Moment hierarchy for the transverse-field Ising ferromagnet on the centred pyrochlore lattice, J = (−1, −0.8), h = 3

Spins 1/2 with Pauli matrices X, Y, Z sit on the infinite centred pyrochlore lattice (an extra site inside every tetrahedron). Its 3D cell has six sites (A1 to A4, B1, B2), and A2(0,1,0) is A2 shifted by (0,1,0) cells. Each cell's 20 bonds form two symmetry classes:
class 1, J₁ = −1: A1–A2, A1–A2(0,1,0), A1–A3, A1–A3(1,0,0), A1–A4, A1–A4(0,0,−1), A2–A3, A2–A3(1,−1,0), A2–A4, A2–A4(0,−1,−1), A3–A4, A3–A4(−1,0,−1) (making a connected net)
class 2, J₂ = −0.8: A1–B1, A1–B2, A2–B1(0,−1,0), A2–B2, A3–B1(−1,0,0), A3–B2, A4–B1(0,0,1), A4–B2 (spokes, making a connected net)
H = Σ J ZᵢZⱼ − h Σ Xᵢ counts each bond once, with h = 3. Bound the ground-state energy per site, e.

Bounds and proved ranges are rounded outwards (lower ends down, upper ends up). Gaps and percentages come from the printed numbers.

Let z₁, z₂ be the means of ⟨ZZ⟩ over each class and x(A), x(B) those of ⟨X⟩ over each letter's sites. Then e = −2z₁ − (16/15)z₂ − 2x(A) − x(B). Squares give a first bound. Products are symmetrized, so that anticommuting strings cancel, and a string outside H is bounded by ±1.
Call A1 site 0 and A2, A3, A4, A2(0,1,0), A3(1,0,0), A4(0,0,−1), B1, B2 sites 1 to 8, with T₁ = Z₀Z₁+Z₀Z₂+Z₀Z₃+Z₀Z₄+Z₀Z₅+Z₀Z₆, T₂ = Z₀Z₇+Z₀Z₈ and T₃ = X₀. For V = −1.63 + 0.22 T₁ + T₃,
  0 ≤ V² = 2.6569 − 0.7172 T₁ − 3.26 T₃ + 0.0484 T₁² + 0.44 T₁T₃ + T₃².
On average T₁ = 6z₁, T₃ = x(A), T₁² ≤ 24 + 12z₁, T₁T₃ = 0 and T₃² = 1, so −3.7224 z₁ − 3.26 x(A) ≥ −4.8185.
Call B1 site 0 and A1, A2(0,1,0), A3(1,0,0), A4(0,0,−1) sites 1 to 4, with T₁ = Z₀Z₁+Z₀Z₂+Z₀Z₃+Z₀Z₄ and T₂ = X₀. For V = −1.39 + 0.27 T₁ + T₂,
  0 ≤ V² = 1.9321 − 0.7506 T₁ − 2.78 T₂ + 0.0729 T₁² + 0.54 T₁T₂ + T₂².
On average T₁ = 4z₂, T₂ = x(B), T₁² = 4 + 12z₁, T₁T₂ = 0 and T₂² = 1, so 0.8748 z₁ − 3.0024 z₂ − 2.78 x(B) ≥ −3.2237.
Multiplying by 0.6135 and 0.3553 and adding gives e ≥ −4.10154 + R, with the remainder R = −0.02713 z₁ + 0.00009 z₂ + 0.00001 x(A) − 0.01227 x(B) (rounded away from zero). Since z₁ ≤ 1, z₂ ≥ −1, x(A) ≥ −1 and x(B) ≤ 1, R ≥ −0.0395. So e ≥ −4.1411.

Any state bounds e from above. These repeat a unit along the given cell vectors, perhaps with commuting or disjoint gates on top, so that interval arithmetic can evaluate them on the infinite lattice.
optimized unit | repeated by | e ≤
six unentangled spins | (1,0,0) (0,1,0) (0,0,1) | −3.8790
six spins with 20 commuting gates exp(−iθSᶻSᶻ), one a bond, in local axes | (1,0,0) (0,1,0) (0,0,1) | −3.8855
one 16-site and one 8-site cluster | (1,1,1) (1,−1,1) (1,−1,−1) | −3.8832
one 16-site and one 8-site cluster joined by four 4-site gates | (1,1,1) (1,−1,1) (1,−1,−1) | −3.8848

The matrix ⟨P†Q⟩ over any list of operators is positive semidefinite in every state. A ground state averaged over symmetries keeps its energy, so entries can be equated under translations and 48 point operations, and many vanish or coincide by spin symmetries and time reversal. Optimizing over the remaining entries, or moments, is a semidefinite program, whose dual certificate is verified in interval arithmetic. Lists are centred on A1 and B1, with 1 included, and reach is the sum of an operator's sites' distances from the centre, in bonds. For example, with A1, A2, B1, A3 as sites 0 to 3, the matrix's real part includes
P \ Q | Z₀ | Z₁ | Z₂ | Z₃ | iY₀
Z₀ | 1 | z₁ | z₂ | z₁ | x(A)
Z₁ | z₁ | 1 | ⟨Z₁Z₂⟩ | z₁ | 0
Z₂ | z₂ | ⟨Z₁Z₂⟩ | 1 | ⟨Z₁Z₂⟩ | 0
Z₃ | z₁ | z₁ | ⟨Z₁Z₂⟩ | 1 | 0
iY₀ | x(A) | 0 | 0 | 0 | 1

rung | operators added (how many at each centre) | moments | e ≥ | relative gap to −3.8855 | uncertified z₁, z₂, x(A), x(B) | seconds
1 | X, Y, Z to reach 1 (27+15); H's own bond strings to reach 1 (8+4) | 28 | −3.9557 | 1.8% | 0.80, 0.63, 0.48, 0.73 | <0.1
2 | H's own bond strings to reach 2 (20+10) | 48 | −3.9557 | 1.8% | 0.80, 0.63, 0.48, 0.73 | <0.1
3 | other Pauli strings on bonds to reach 1 (64+32) | 88 | −3.9086 | 0.59% | 0.80, 0.62, 0.46, 0.73 | <0.1
4 | products of spins two steps apart to reach 2 (360+144) | 1373 | −3.8901 | 0.12% | 0.81, 0.63, 0.43, 0.72 | 3
5 | X, Y, Z to reach 3 (297+207); H's own bond strings to reach 4 (80+50); other Pauli strings on bonds to reach 2 (160+80) | 3605 | −3.8879 | 0.062% | 0.82, 0.63, 0.43, 0.72 | 33

Starting from rung 4's −3.8901, each group of operators is either dropped or extended by one shell, and the extensions' gains were used to choose rung 5:
operators | e ≥ if dropped | next reach (how many) | moments | e ≥ if extended
X, Y, Z | −3.8907 | 2 (99+63) | 1387 | −3.8899
H's own bond strings | −3.8905 | 3 (44+26) | 1482 | −3.8893
other Pauli strings on bonds | −3.8929 | 2 (160+80) | 1670 | −3.8891
products of spins two steps apart | −3.9086 | not run | – | –
Dropping products of spins two steps apart costs most, 0.0185 or 402% of that rung's gap. Of the extensions that were run, that of other Pauli strings on bonds gains most, 0.001 or 22% of that rung's gap. Adding other Pauli strings on bonds gained 0.0471 at first, but only 0.0028 of that is lost by dropping them now.

Rung 5 raises the −4.1411 worked out above to −3.8879, with a separate certificate that isn't printed. So −3.8879 ≤ e ≤ −3.8855, which is 0.0065 to 0.0089 below the unentangled state's −3.8790. Quantum Monte Carlo on 1296 sites at temperature 1/10 gives an uncertified −3.8858 ± 0.0009. Minimizing and maximizing a mean under rung 4 and e ≤ −3.8855 bounds it too.
symmetry-averaged mean | rung 5, uncertified | best trial state | proved range
z₁ | 0.817 | 0.820 | 0.773 to 0.851
z₂ | 0.630 | 0.631 | 0.569 to 0.683
x(A) | 0.429 | 0.425 | not run
x(B) | 0.724 | 0.723 | 0.666 to 0.779
ZZ on A1–B1(−1,0,0) (2 steps) | 0.621 | not run | 0.557 to 0.676
ZZ on A1–A2(1,0,0) (2 steps) | 0.813 | not run | 0.767 to 0.849
ZZ on A1–A1(1,−1,0) (3 steps) | 0.814 | not run | 0.764 to 0.852
ZZ on A1–B1(1,−1,0) (3 steps) | 0.621 | not run | not run
ZZ on A1–B1(1,−1,1) (4 steps) | 0.621 | not run | not run

At other values of h, rung 4 and a state with commuting gates, its repeating unit and angles chosen afresh for each row, give these bounds, beside the rung's uncertified means:
h | e ≥ | e ≤ | relative gap | z₁ | z₂ | x(A) | x(B) | ZZ on A1–B1(−1,0,0)
0 | −3.0667 | −3.0666 | 0.0033% | 1.00 | 1.00 | 0.00 | 0.00 | 1.00
1 | −3.1620 | −3.1618 | 0.0063% | 0.98 | 0.95 | 0.13 | 0.30 | 0.94
2 | −3.4409 | −3.4400 | 0.026% | 0.92 | 0.81 | 0.28 | 0.55 | 0.80
4 | −4.4998 | −4.4855 | 0.32% | 0.64 | 0.44 | 0.61 | 0.85 | 0.41
5 | −5.2662 | −5.2357 | 0.58% | 0.39 | 0.26 | 0.80 | 0.93 | 0.20
7 | −7.1320 | −7.1235 | 0.12% | 0.11 | 0.09 | 0.97 | 0.99 | 0.02